Is the CCSD density matrix that of any state? Sulfur trioxide (SO₃) with S–O1 at 2.1 Å, (10e, 9o)

The model geometry is planar D3h, with these bond lengths in Å: each S–O 1.44. From there S–O1 is set to 2.1 Å, the pieces moving rigidly. H is the Coulomb Hamiltonian of 10 electrons in the 9 natural orbitals of a ¹A₁ CASSCF/def2-SVP solution, with 15 inner orbitals (8 a₁, 2 b₁, 5 b₂) kept full. This finite model is defined by its integrals in double precision, and its lower bounds say nothing about the continuum.

Orbitals (C2v labels; main atomic weights; outer means beyond the valence shells):
1 (a₁): σ(S–O2, S–O3); O2/O3 2p 44%, S 3s 43%
2 (b₂): σ(S–O2, S–O3); O2/O3 2p 72%, S 3p 25%
3 (a₂): nonbonding π; O2/O3 2p 97%
4 (a₁): in-plane π*(S–O2, S–O3); O2/O3 2p 37%, O1 2p 31%, S 3p 18%
5 (b₁): π on O1; O1 2p 86%, O2/O3 2p 8%
6 (a₁): σ*(S–O1); O1 2p 66%, S 3s 15%
7 (b₁): π*(S–O); S 3p 47%, O2/O3 2p 38%
8 (b₂): σ*(S–O2, S–O3); S 3p 53%, O2/O3 2p 22%, non-valence 14%
9 (a₁): outer

The determinant Φ with occupations |222220000⟩ lies at −621.4841 hartree. E is H's lowest singlet eigenvalue, in millihartree (mEh) from there, and −E will be called the correlation energy. Which positivity conditions do the CCSD moments break, and does that take the CCSD energy below E?

Energy bounds are rounded outwards (lower ones down, upper ones up), and the Hartree–Fock, MP2, CCSD and CCSD(T) energies towards E. The bounds' gaps, and the percentages that follow, come from the printed numbers.

⟨H⟩ is linear in the one- and two-electron density matrices (the moments), so its minimum under conditions that every state obeys is a lower bound, here certified in interval arithmetic. The minimizing moments are called the optimum. With annihilators a, occupations n = a†a and their total N, ⟨B†B⟩ ≥ 0 for any linear combination B of monomials aa (D), a†a† (Q) or a†a (G). For aaa (T1) or a†aa (T2), the three-electron terms cancel in ⟨B†B + BB†⟩ ≥ 0. The moments are spin-invariant, and obey the sum rules ⟨X(N − 10)⟩ = ⟨XS_z⟩ = 0 for X = 1 or a†a.

Full CI (1,380 ¹A₁ functions) gives a state Ψ with the leading weights |222220000⟩ 0.820, |222111100⟩ 0.070, |222202000⟩ 0.018, |222022000⟩ 0.017, |220220200⟩ 0.012, |222200200⟩ 0.0095. Ψ proves E ≤ −168.21 and is numerically exact, so a lower bound's gap to that is its own slack. MP2, CCSD (iterated from the CISD amplitudes) and CCSD(T) are floating-point values for the same H, on the restricted Hartree–Fock solution that Φ relaxes to. Its HOMO–LUMO gap is 0.56 hartree. In mEh from Φ, it lies at −43.19, MP2 at −120.36, CCSD at −158.59 and CCSD(T) at −164.05. Counted from Hartree–Fock, as is usual, the correlation energy would be only 125.02 mEh, and the shares of −E below would be 1.3 times as large.

The CCSD moments are symmetrized matrix elements between its left (Λ) and right states. They obey the sum rules and give its energy, but since the two states differ, squares need not be positive. Like the optima, they are uncertified. In this selection, n with no arrow counts both spins, and S is an orbital's spin.
rounded mean of | Ψ | CCSD | DQG+T1+T2 | DQG
n₁ | 1.987 | 1.989 | 1.985 | 1.978
n₂ | 1.973 | 1.980 | 1.971 | 1.967
n₃ | 1.956 | 1.959 | 1.953 | 1.932
n₄ | 1.852 | 1.892 | 1.834 | 1.821
n₅ | 1.841 | 1.874 | 1.823 | 1.786
n₆ | 0.183 | 0.147 | 0.209 | 0.269
n₇ | 0.167 | 0.122 | 0.182 | 0.192
n₈ | 0.029 | 0.025 | 0.030 | 0.037
n₉ | 0.012 | 0.011 | 0.012 | 0.017
a†₆↑a†₆↓a₅↓a₅↑ | −0.128 | −0.147 | −0.113 | −0.129
a†₆↑a†₆↓a₄↓a₄↑ | −0.127 | −0.094 | −0.137 | −0.179
a†₇↑a†₇↓a₃↓a₃↑ | −0.103 | −0.112 | −0.102 | −0.118
S₄·S₆ | −0.049 | −0.045 | −0.049 | −0.051
S₅·S₇ | −0.048 | −0.046 | −0.054 | −0.060

An eigenvalue is the least value of a condition's mean square over B with coefficients of norm 1. For the CCSD moments:
condition | eigenvalue | its operator B
D | −0.00074 | 0.94 a₇↑a₆↑ + 0.23 a₆↑a₅↑ + 0.20 a₇↑a₄↑ − 0.13 a₉↑a₇↑ + …
Q | −0.0013 | 0.93 a†₅↑a†₅↓ + 0.23 a†₄↑a†₄↓ + 0.18 a†₆↑a†₆↓ + 0.13 a†₅↑a†₇↓ − 0.13 a†₅↓a†₇↑ + …
G | −0.0013 | 0.67 a†₅↑a₇↑ − 0.67 a†₅↓a₇↓ + 0.17 a†₄↑a₆↑ − 0.17 a†₄↓a₆↓ + …
T1 | −0.0014 | 0.97 a₇↓a₇↑a₃↑ − 0.14 a₇↓a₅↑a₃↑ + 0.14 a₇↑a₅↓a₃↑ + …
T2 | −0.0036 | 0.32 a†₇↓a₆↑a₅↓ + 0.29 n₇↓a₆↑ − 0.26 n₅↓a₆↑ + 0.24 n₇↑a₆↑ + 0.23 a†₇↑a₆↑a₅↑ + …

CCSD violates Q, for example on orbitals 4 [in-plane π*(S–O2, S–O3)], 5 [π on O1], 6 [σ*(S–O1)] and 7 [π*(S–O)]. Take B₁ = a†₆↑a†₇↑, B₂ = a†₄↑a†₇↑ and B₃ = a†₄↑a†₅↑.
rounded mean of | Ψ | CCSD
B₁†B₁ = (1−n₆↑)(1−n₇↑) = 1 − n₆↑ − n₇↑ + n₆↑n₇↑ | 0.84723 | 0.87787
B₂†B₂ = (1−n₄↑)(1−n₇↑) = 1 − n₄↑ − n₇↑ + n₄↑n₇↑ | 0.04819 | 0.03737
B₃†B₃ = (1−n₄↑)(1−n₅↑) = 1 − n₄↑ − n₅↑ + n₄↑n₅↑ | 0.01937 | 0.01161
B₁†B₂ = −(1 − n₇↑)a†₄↑a₆↑ | −0.00517 | 0.01715
B₁†B₃ = a₇↑a₆↑a†₄↑a†₅↑ = a†₄↑a†₅↑a₇↑a₆↑ | −0.09394 | −0.09881
B₂†B₃ = −(1 − n₄↑)a†₅↑a₇↑ | −0.00535 | −0.00639
For B = B₁ + B₂ + 9B₃, the last column gives ⟨B†B⟩ = 0.87787 + 0.03737 + 81×0.01161 + 2×0.01715 − 18×0.09881 − 18×0.00639 = −0.00365, against 0.66683 in Ψ.

CCSD violates G, for example on orbitals 3 [nonbonding π], 5 [π on O1], 7 [π*(S–O)], 8 [σ*(S–O2, S–O3)] and 9 [outer]. Take B₁ = a†₇↑a₈↓, B₂ = a†₃↑a₉↓ and B₃ = a†₅↑a₈↓.
rounded mean of | Ψ | CCSD
B₁†B₁ = (1−n₇↑)n₈↓ = n₈↓ − n₇↑n₈↓ | 0.010453 | 0.009997
B₂†B₂ = (1−n₃↑)n₉↓ = n₉↓ − n₃↑n₉↓ | 0.000793 | 0.000697
B₃†B₃ = (1−n₅↑)n₈↓ = n₈↓ − n₅↑n₈↓ | 0.001255 | 0.000302
B₁†B₂ = a†₈↓a₇↑a†₃↑a₉↓ = −a†₃↑a†₈↓a₉↓a₇↑ | −0.000128 | 0.000074
B₁†B₃ = −n₈↓a†₅↑a₇↑ | 0.000184 | −0.001541
B₂†B₃ = a†₉↓a₃↑a†₅↑a₈↓ = −a†₅↑a†₉↓a₈↓a₃↑ | −0.000327 | −0.000290
For B = B₁ + 2B₂ + 6B₃, the last column gives ⟨B†B⟩ = 0.009997 + 4×0.000697 + 36×0.000302 + 4×0.000074 − 12×0.001541 − 24×0.000290 = −0.001499, against 0.052653 in Ψ.

CCSD violates T1, for example on orbitals 3 [nonbonding π], 4 [in-plane π*(S–O2, S–O3)], 5 [π on O1], 6 [σ*(S–O1)] and 7 [π*(S–O)]. Take B₁ = a₅↑a₄↑a₃↑, B₂ = a₆↑a₅↑a₃↑, B₃ = a₇↑a₄↑a₃↑ and B₄ = a₇↑a₆↑a₃↑ (braces are anticommutators).
rounded mean of | Ψ | CCSD
{B₁†, B₁} = n₃↑n₄↑n₅↑ + (1−n₃↑)(1−n₄↑)(1−n₅↑) = 1 − n₃↑ − n₄↑ − n₅↑ + n₃↑n₄↑ + n₃↑n₅↑ + n₄↑n₅↑ | 0.8473 | 0.8760
{B₂†, B₂} = n₃↑n₅↑n₆↑ + (1−n₃↑)(1−n₅↑)(1−n₆↑) | 0.0478 | 0.0352
{B₃†, B₃} = n₃↑n₄↑n₇↑ + (1−n₃↑)(1−n₄↑)(1−n₇↑) | 0.0389 | 0.0256
{B₄†, B₄} = n₃↑n₆↑n₇↑ + (1−n₃↑)(1−n₆↑)(1−n₇↑) | 0.0196 | 0.0118
{B₁†, B₂} = −[n₃↑n₅↑ − (1−n₃↑)(1−n₅↑)]a†₄↑a₆↑ = (1 − n₃↑ − n₅↑)a†₄↑a₆↑ | −0.0051 | 0.0172
{B₁†, B₃} = [n₃↑n₄↑ − (1−n₃↑)(1−n₄↑)]a†₅↑a₇↑ = −(1 − n₃↑ − n₄↑)a†₅↑a₇↑ | −0.0051 | 0.0320
{B₁†, B₄} = [n₃↑ + (1−n₃↑)]a†₄↑a†₅↑a₇↑a₆↑ = a†₄↑a†₅↑a₇↑a₆↑ | −0.0939 | −0.0988
{B₂†, B₃} = [n₃↑ + (1−n₃↑)]a†₅↑a†₆↑a₇↑a₄↑ = a†₅↑a†₆↑a₇↑a₄↑ | −0.0328 | −0.0214
{B₂†, B₄} = −[n₃↑n₆↑ − (1−n₃↑)(1−n₆↑)]a†₅↑a₇↑ = (1 − n₃↑ − n₆↑)a†₅↑a₇↑ | −0.0045 | −0.0060
{B₃†, B₄} = [n₃↑n₇↑ − (1−n₃↑)(1−n₇↑)]a†₄↑a₆↑ = −(1 − n₃↑ − n₇↑)a†₄↑a₆↑ | −0.0030 | −0.0048
For B = B₁ + 3B₂ + 3B₃ + 9B₄, the last column gives ⟨B†B + BB†⟩ = 0.8760 + 9×0.0352 + 9×0.0256 + 81×0.0118 + 6×0.0172 + 6×0.0320 − 18×0.0988 − 18×0.0214 − 54×0.0060 − 54×0.0048 = −0.0726, against 0.4684 in Ψ.

CCSD violates T2, for example on orbitals 3 [nonbonding π], 4 [in-plane π*(S–O2, S–O3)], 5 [π on O1], 6 [σ*(S–O1)] and 7 [π*(S–O)]. Take B₁ = a†₇↓a₅↑a₃↑, B₂ = a†₆↓a₄↑a₃↑, B₃ = a†₇↓a₇↑a₃↑ and B₄ = a†₅↓a₇↑a₃↑.
rounded mean of | Ψ | CCSD
{B₁†, B₁} = n₃↑n₅↑(1−n₇↓) + (1−n₃↑)(1−n₅↑)n₇↓ = n₇↓ + n₃↑n₅↑ − n₃↑n₇↓ − n₅↑n₇↓ | 0.8563 | 0.8758
{B₂†, B₂} = n₃↑n₄↑(1−n₆↓) + (1−n₃↑)(1−n₄↑)n₆↓ | 0.8478 | 0.8680
{B₃†, B₃} = n₃↑n₇↑(1−n₇↓) + (1−n₃↑)(1−n₇↑)n₇↓ | 0.0386 | 0.0351
{B₄†, B₄} = n₃↑(1−n₅↓)n₇↑ + (1−n₃↑)n₅↓(1−n₇↑) | 0.0245 | 0.0057
{B₁†, B₂} = −[n₃↑ + (1−n₃↑)]a†₅↑a†₆↓a₇↓a₄↑ = −a†₅↑a†₆↓a₇↓a₄↑ | 0.0128 | 0.0064
{B₁†, B₃} = [n₃↑(1−n₇↓) − (1−n₃↑)n₇↓]a†₅↑a₇↑ = (n₃↑ − n₇↓)a†₅↑a₇↑ | −0.0167 | 0.0309
{B₁†, B₄} = −[n₃↑ + (1−n₃↑)]a†₅↑a†₅↓a₇↓a₇↑ = −a†₅↑a†₅↓a₇↓a₇↑ | 0.1001 | 0.0474
{B₂†, B₃} = [n₃↑ + (1−n₃↑)]a†₄↑a†₇↓a₇↑a₆↓ = a†₄↑a†₇↓a₇↑a₆↓ | −0.0027 | 0.0009
{B₂†, B₄} = [n₃↑ + (1−n₃↑)]a†₄↑a†₅↓a₇↑a₆↓ = a†₄↑a†₅↓a₇↑a₆↓ | 0.0538 | 0.0418
{B₃†, B₄} = −[n₃↑n₇↑ − (1−n₃↑)(1−n₇↑)]a†₅↓a₇↓ = (1 − n₃↑ − n₇↑)a†₅↓a₇↓ | −0.0187 | −0.0066
For B = B₁ + B₂ − 4B₃ − 16B₄, the last column gives ⟨B†B + BB†⟩ = 0.8758 + 0.8680 + 16×0.0351 + 256×0.0057 + 2×0.0064 − 8×0.0309 − 32×0.0474 − 8×0.0009 − 32×0.0418 − 128×0.0066 = −0.1762, against 1.4561 in Ψ.

The lower bounds L are:
conditions | L | gap over −E | seconds
DQ | −975.24 | 480% | 0.1
DQG | −200.08 | 19% | 0.2
DQG+T1 | −185.99 | 11% | 0.7
DQG+T1+T2 | −171.81 | 2.1% | 5.5
Each comes with an identity ⟨H⟩ − L = a sum of squares, which holds for any moments that obey the sum rules. Split by condition, the certificates found give, in mEh:
certificate | moments | D | Q | G | T1 | T2 | rounding | ⟨H⟩ − L
DQ | Ψ | 252.99 | 554.03 | – | – | – | 0.01 | 807.03
DQ | CCSD | 259.73 | 556.92 | – | – | – | 0.00 | 816.65
DQG | Ψ | 2.66 | 7.44 | 21.77 | – | – | 0.00 | 31.87
DQG | CCSD | 2.62 | 8.39 | 30.48 | – | – | 0.00 | 41.49
DQG+T1 | Ψ | 0.51 | 1.07 | 8.81 | 7.39 | – | 0.00 | 17.78
DQG+T1 | CCSD | 0.57 | 1.55 | 17.66 | 7.63 | – | −0.01 | 27.40
DQG+T1+T2 | Ψ | 0.00 | 0.19 | 0.88 | 0.03 | 2.50 | 0.00 | 3.60
DQG+T1+T2 | CCSD | 0.00 | 0.26 | 2.72 | 0.02 | 10.23 | −0.01 | 13.22

CCSD is at least 9.62 mEh above E (about 5.7% of −E), although no state has its moments. CCSD(T) is at least 4.16 mEh above E (about 2.5% of −E). MP2 is at least 47.85 mEh above E (about 28% of −E).